The magnetization curve of a spin-(½, 3/2, ½) Heisenberg strip with three sites, five squares and two hexagons per cell

Each cell n ∈ ℤ has spins aₙ, bₙ and cₙ of lengths ½, 3/2 and ½ (ħ = 1), and

H = H₀ − h Sᶻ_total, with H₀ = Σₙ [aₙ·bₙ + aₙ·cₙ + aₙ·aₙ₊₁ + bₙ·cₙ₊₁ + cₙ·bₙ₊₁ + cₙ·aₙ₊₂].

Bound M, the ground state's Sᶻ per cell, for h ≥ 0.

Bounds on energies, M and h are rounded outwards (lower ones down, upper ones up). Widths come from the printed bounds.

Let e(h) be the ground-state energy per cell. At h = 4, the translates of

K = a₂·b₂ + a₂·c₂ + a₂·a₃ + b₁·c₂ + c₁·b₂ + c₁·a₃ − 3 aᶻ₂ − aᶻ₃ − 1.75 bᶻ₁ − 2.25 bᶻ₂ − 1.75 cᶻ₁ − 2.25 cᶻ₂

add up to H. The lowest sectors of K begin at −7.958 for total Sᶻ = 2 (32 states), −8.49904 for 3 (17), −8.126 for 4 (6) and −7 for 5 (1). So e(4) ≥ −8.500.

Below, L ≤ e comes in the same way from clusters of up to nine spins, with optimized weights. These are separate certificates, which are not printed, and L(4) = −8.083 improves on the bound from K. A matrix-product state with ⟨H₀⟩ ≤ ε and magnetization m (both rounded safely) gives e ≤ U = ε − hm, rounded up. Reversing all spins shows that M ≥ 0 for h > 0. A ground state at h is a trial state at h′, so (h′ − h)M ≤ U(h) − L(h′), and the best h′ on each side gives the last column. A cluster certificate proves M = 2.5 for h > 6.001.

h | ε | m | U | L | proved M
0 | −3.6921 | 0 | −3.6921 | −3.823 | within ±0.56
0.5 | −3.5762 | 0.4764 | −3.8144 | −3.97 | 0 to 0.98
1 | −3.3483 | 0.7891 | −4.1374 | −4.326 | 0.33 to 1.20
1.5 | −3.1002 | 0.9899 | −4.585 | −4.785 | 0.61 to 1.35
2 | −2.8348 | 1.1423 | −5.1194 | −5.34 | 0.79 to 1.48
2.5 | −2.5349 | 1.2758 | −5.7244 | −5.931 | 0.93 to 1.58
3 | −2.1848 | 1.4032 | −6.3944 | −6.603 | 1.07 to 1.69
3.5 | −1.783 | 1.5269 | −7.1271 | −7.328 | 1.19 to 1.83
4 | −1.2265 | 1.675 | −7.9265 | −8.083 | 1.33 to 1.95
4.5 | −0.5029 | 1.8451 | −8.8058 | −8.95 | 1.47 to 2.12
5 | 0.36 | 2.0267 | −9.7735 | −9.876 | 1.69 to 2.23
5.5 | 1.3789 | 2.2206 | −10.8344 | −10.917 | 1.91 to 2.34
6 | 3.00001 | 2.5 | −11.99999 | −12.00001 | 2.16 to 2.5
6.5 | 3 | 2.5 | −13.25 | −13.25 | 2.5

The trial magnetization rises at every step of this grid until it saturates.

At h = 3, the rows 1.5 and 4 give (−4.785 + 6.3944)/1.5 ≤ M ≤ (−6.3944 + 8.083)/1. That interval depends on the cluster (a run of sites in the order a₁, b₁, c₁, a₂, …) as follows. The row b₁…a₃ beats the −8.500 of K on the same cluster, because K has simple weights in place of the optimal ones.

best of up to three clusters of each length, by the sum of both L | L(1.5) | L(4) | M(3) | width, as a part of saturation | time
b₁…a₃ | −5.432 | −8.496 | 0.64 to 2.11 | 59% | 0.08 s
c₁…c₃ | −5.074 | −8.141 | 0.88 to 1.75 | 35% | 0.3 s
c₁…a₄ | −4.974 | −8.092 | 0.94 to 1.70 | 30% | 0.6 s
first table (up to 9 spins) | −4.785 | −8.083 | 1.07 to 1.69 | 25% | 3 s

The rounded table can't prove an exactly flat plateau, but it limits how wide one can be. A state of magnetization M has ⟨H₀⟩ ≥ L + hM for every row of the first table. To be a ground state it must lie at or below every trial energy, which is possible only between the fields listed here for chosen values of M.

M | ⟨H₀⟩ ≥ | lowest h | highest h
1/2 | −3.72 | 0 | (−3.1002 + 3.72)/(0.9899 − 0.5) ≤ 1.27
3/2 | −2.078 | (−2.078 + 2.8348)/(1.5 − 1.1423) ≥ 2.11 | (−0.5029 + 2.078)/(1.8451 − 1.5) ≤ 4.57